The anatomy of a DQG certificate for HBS⁻, (11e, 9o)

The model geometry is Cs, with these bond lengths in Å: B–S 1.72; B–H 1.24. Angle: H–B–S 129°. H is the Coulomb Hamiltonian of 11 electrons in the 9 natural orbitals of a ²A′ CASSCF/cc-pVDZ solution, with 6 inner orbitals (5 a′, 1 a″) kept full. This finite model is defined by its integrals in double precision, and its lower bounds say nothing about the continuum.

Orbitals (Cs labels; main atomic weights):
1 (a′): mainly s; S 3s 84%, B 2p 8%
2 (a′): in-plane π(B–S); S 3p 85%, B 2p 15%
3 (a′): σ(B–H); H 1s 50%, B 2s 27%
4 (a′): σ(B–S); S 3p 66%, B 2p 19%
5 (a″): π(B–S); S 3p 77%, B 2p 23%
6 (a′): in-plane π*(B–S); B 2p 59%, B 2s 20%
7 (a″): π*(B–S); B 2p 68%, S 3p 22%, non-valence 10%
8 (a′): σ*(B–S); B 2s 27%, S 3p 25%, B 2p 20%, non-valence 14%
9 (a′): σ*(B–H); B 2p 42%, H 1s 36%, non-valence 10%

The determinant Φ with occupations |222221000⟩ and unpaired spins up lies at −422.7782 hartree. E is H's lowest doublet eigenvalue, in millihartree (mEh) from there, and −E will be called the correlation energy. Which spin and symmetry blocks of the D, Q and G conditions carry the lower bound, and which squares hold its slack?

Energy bounds are rounded outwards (lower ones down, upper ones up). The gaps and percentages that follow come from the printed numbers, except the channels' shares in Φ and Ψ, which are rounded to add up to 100%.

⟨H⟩ is linear in the one- and two-electron density matrices (the moments), so its minimum under conditions that every state obeys is a lower bound, here certified in interval arithmetic. The minimizing moments are called the optimum. With annihilators a, occupations n = a†a and their total N, ⟨B†B⟩ ≥ 0 for any linear combination B of monomials aa (D), a†a† (Q) or a†a (G). For aaa (T1) or a†aa (T2), the three-electron terms cancel in ⟨B†B + BB†⟩ ≥ 0. T2′ is ⟨B†B + CC†⟩ ≥ 0, where C is of type a†aa and B adds single annihilators to it. The moments are averaged over the doublet (Φ's and Ψ's below, too), and obey the sum rules ⟨S²⟩ = 3/4 and ⟨X(N − 11)⟩ = 0 for X = 1 or a†a. So the 11 electrons form 35/2 singlet and 75/2 triplet pairs, and the 7 holes 15/2 and 27/2. The singlet operators are P(p,q) = (a_p↑a_q↓ + a_q↑a_p↓)/√2, P(p,p) = a_p↑a_p↓ and C(p,q) = (a†_p↑a_q↑ + a†_p↓a_q↓)/√2, and the triplets are represented by R(p,q) = a_p↑a_q↑ and M(p,q) = a†_p↑a_q↓. Each condition thus splits into a singlet and a triplet channel, which are matrices with a row for each operator.

Full CI (3,080 ²A′ functions) gives a state Ψ with the leading weights |222221000⟩ 0.947, |222201200⟩ 0.010, |222111110⟩ 0.0073, |212212100⟩ 0.0050, |220221002⟩ 0.0031, |222021020⟩ 0.0027 and occupations 1.997, 1.987, 1.983, 1.973, 1.958, 1.009, 0.048, 0.027, 0.020. Ψ proves E ≤ −63.885 and is numerically exact, so a lower bound's gap to that is its own slack. DQG gives E ≥ −80.82 in 0.6 s, a gap of 16.935 mEh, or 27% of the correlation energy.

The multipliers found write H − L = Σ w B†B, with L the bound and w ≥ 0 in mEh, up to the sum rules and the spin average. So in Φ the squares add up to −L = 80.82 mEh. These are the largest, with the leading terms of each normalized B (all such details are uncertified).
block | terms of B that annihilate Φ | its other terms | w | ⟨B†B⟩ in Φ | product
G singlet A′ | 0.47 C(4,8) − 0.35 C(5,7) + 0.29 C(9,9) + … | 0.39 C(3,3) + 0.15 C(6,6) − 0.13 C(4,4) − 0.13 C(1,1) − 0.11 C(2,2) + … | 1077 | 0.025 | 26.9
G singlet A′ | 0.40 C(3,9) − 0.39 C(4,9) + 0.32 C(4,8) + … | −0.27 C(3,3) + 0.11 C(4,4) − 0.08 C(7,5) + 0.07 C(6,6) + 0.07 C(1,1) + … | 689 | 0.021 | 14.5
Q singlet A′ | 0.68 P†(1,1) + 0.47 P†(1,4) + 0.36 P†(4,4) + … | 0.07 P†(7,7) + 0.06 P†(8,8) − 0.03 P†(6,9) − 0.02 P†(8,9) + 0.02 P†(9,9) | 576 | 0.0096 | 5.53
G triplet A′ | 0.51 M(3,9) − 0.39 M(1,8) − 0.35 M(8,8) + … | −0.05 M(9,3) + 0.04 M(7,5) + 0.03 M(8,6) + 0.03 M(6,2) − 0.02 M(8,3) + … | 671 | 0.0072 | 4.83
That is 64% of the sum.

In Ψ they add up to the gap, and the bound would be exact if every B annihilated Ψ. These are the largest there.
block | terms of B that annihilate Φ | its other terms | w | ⟨B†B⟩ in Ψ | product
G singlet A′ | 0.47 C(4,8) − 0.35 C(5,7) + 0.29 C(9,9) + … | 0.39 C(3,3) + 0.15 C(6,6) − 0.13 C(4,4) − 0.13 C(1,1) − 0.11 C(2,2) + … | 1077 | 0.0014 | 1.51
G singlet A′ | 0.40 C(3,9) − 0.39 C(4,9) + 0.32 C(4,8) + … | −0.27 C(3,3) + 0.11 C(4,4) − 0.08 C(7,5) + 0.07 C(6,6) + 0.07 C(1,1) + … | 689 | 0.0013 | 0.896
G singlet A″ | 0.61 C(4,7) + 0.41 C(3,7) + 0.34 C(1,5) + … | 0.05 C(7,6) + 0.05 C(7,3) + 0.04 C(7,4) − 0.04 C(6,5) − 0.02 C(9,5) + … | 254 | 0.0036 | 0.914
G triplet A′ | 0.51 M(3,9) − 0.39 M(1,8) − 0.35 M(8,8) + … | −0.05 M(9,3) + 0.04 M(7,5) + 0.03 M(8,6) + 0.03 M(6,2) − 0.02 M(8,3) + … | 671 | 0.0012 | 0.805
That is 24% of the sum.

Each channel's share of those two sums, over all its squares before rounding, and the bound without it:
channel | rows | in Φ | in Ψ | E ≥ without it | factor on the gap
D singlet | 45 | 7% | 6% | −83.43 | ×1.15
D triplet | 36 | < 1% | 1% | −80.83 | ×1.00
Q singlet | 45 | 16% | 17% | −99.8 | ×2.12
Q triplet | 36 | 1% | 6% | −82.64 | ×1.11
G singlet | 81 | 62% | 47% | −336 | ×16.1
G triplet | 81 | 14% | 23% | −88.5 | ×1.45

Without the G singlet, the optimum violates G, for example on orbitals 4 [σ(B–S)], 5 [π(B–S)], 7 [π*(B–S)] and 8 [σ*(B–S)]. Take B₁ = a†₇↑a₅↑, B₂ = a†₅↓a₇↓ and B₃ = a†₄↑a₈↑.
rounded mean of | Ψ | optimum
B₁†B₁ = n₅↑(1−n₇↑) = n₅↑ − n₅↑n₇↑ | 0.974 | 0.864
B₂†B₂ = (1−n₅↓)n₇↓ = n₇↓ − n₅↓n₇↓ | 0.020 | 0.094
B₃†B₃ = (1−n₄↑)n₈↑ = n₈↑ − n₄↑n₈↑ | 0.009 | 0.090
B₁†B₂ = a†₅↑a₇↑a†₅↓a₇↓ = a†₅↑a†₅↓a₇↓a₇↑ | −0.100 | −0.255
B₁†B₃ = a†₅↑a₇↑a†₄↑a₈↑ = −a†₄↑a†₅↑a₈↑a₇↑ | 0.040 | 0.244
B₂†B₃ = a†₇↓a₅↓a†₄↑a₈↑ = −a†₄↑a†₇↓a₈↑a₅↓ | −0.009 | 0.002
For B = B₁ + 2B₂ − 2B₃, the last column gives ⟨B†B⟩ = 0.864 + 4×0.094 + 4×0.090 − 4×0.255 − 4×0.244 − 8×0.002 = −0.412, against 0.602 in Ψ.

Without the Q singlet, the optimum violates Q, for example on orbitals 2 [in-plane π(B–S)] and 6 [in-plane π*(B–S)]. Take B₁ = a†₆↑a†₆↓ and B₂ = a†₂↑a†₂↓.
rounded mean of | Ψ | optimum
B₁†B₁ = (1−n₆↑)(1−n₆↓) = 1 − n₆↑ − n₆↓ + n₆↑n₆↓ | 0.002 | −0.009
B₂†B₂ = (1−n₂↑)(1−n₂↓) = 1 − n₂↑ − n₂↓ + n₂↑n₂↓ | 0.001 | −0.014
B₁†B₂ = a₆↓a₆↑a†₂↑a†₂↓ = a†₂↑a†₂↓a₆↓a₆↑ | 0.000 | −0.076
The last column's −0.014 for B₂ is already impossible, and the cross term makes it worse. For B = B₁ + B₂, ⟨B†B⟩ = −0.009 − 0.014 − 2×0.076 = −0.175, against 0.003 in Ψ.

Without the G triplet, the optimum violates G, for example on orbitals 4 [σ(B–S)] and 8 [σ*(B–S)]. Take B₁ = a†₄↑a₄↓ and B₂ = a†₈↑a₈↓.
rounded mean of | Ψ | optimum
B₁†B₁ = (1−n₄↑)n₄↓ = n₄↓ − n₄↑n₄↓ | 0.008 | 0.002
B₂†B₂ = (1−n₈↑)n₈↓ = n₈↓ − n₈↑n₈↓ | 0.008 | 0.000
B₁†B₂ = a†₄↓a₄↑a†₈↑a₈↓ = a†₄↓a†₈↑a₈↓a₄↑ | −0.005 | −0.007
In the last column B₂ has a mean square of about zero, which by Cauchy–Schwarz leaves no room for such a cross term. For B = B₁ + B₂, ⟨B†B⟩ = 0.002 + 0.000 − 2×0.007 = −0.012, against 0.006 in Ψ.

Without the D singlet, the optimum violates D, for example on orbitals 6 [in-plane π*(B–S)] and 9 [σ*(B–H)]. Take B₁ = a₆↓a₆↑ and B₂ = a₉↓a₉↑.
rounded mean of | Ψ | optimum
B₁†B₁ = n₆↑n₆↓ | 0.011 | 0.014
B₂†B₂ = n₉↑n₉↓ | 0.005 | 0.010
B₁†B₂ = a†₆↑a†₆↓a₉↓a₉↑ | 0.000 | −0.037
In the last column the cross term's size exceeds the Cauchy–Schwarz limit √(0.014×0.010) = 0.012. For B = B₁ + B₂, ⟨B†B⟩ = 0.014 + 0.010 − 2×0.037 = −0.050, against 0.016 in Ψ.

Without the Q triplet, the optimum violates Q, for example on orbitals 5 [π(B–S)] and 7 [π*(B–S)]. For B = a†₅↑a†₇↑, B†B = (1−n₅↑)(1−n₇↑) = 1 − n₅↑ − n₇↑ + n₅↑n₇↑ has the mean 0.002 in Ψ, but −0.003 in that optimum.

Dropping a single symmetry block of G gives these lower bounds, and factors on the gap.
symmetry | rows | singlet | triplet
A′ | 53 | −332 (×15.8) | −88.0 (×1.42)
A″ | 28 | −84.6 (×1.22) | −81.41 (×1.03)

Adding three-index channels to DQG, one at a time:
added | rows | E ≥ | gap closed | seconds
T1 doublet | 240 | −72.69 | 48% | 1.2
T1 quartet | 84 | −79.28 | 9.1% | 0.7
T2′ doublet | 738 | −64.545 | 96% | 11
T2′ quartet | 324 | −71.80 | 53% | 1.6
all four | 1386 | −64.545 | 96% | 13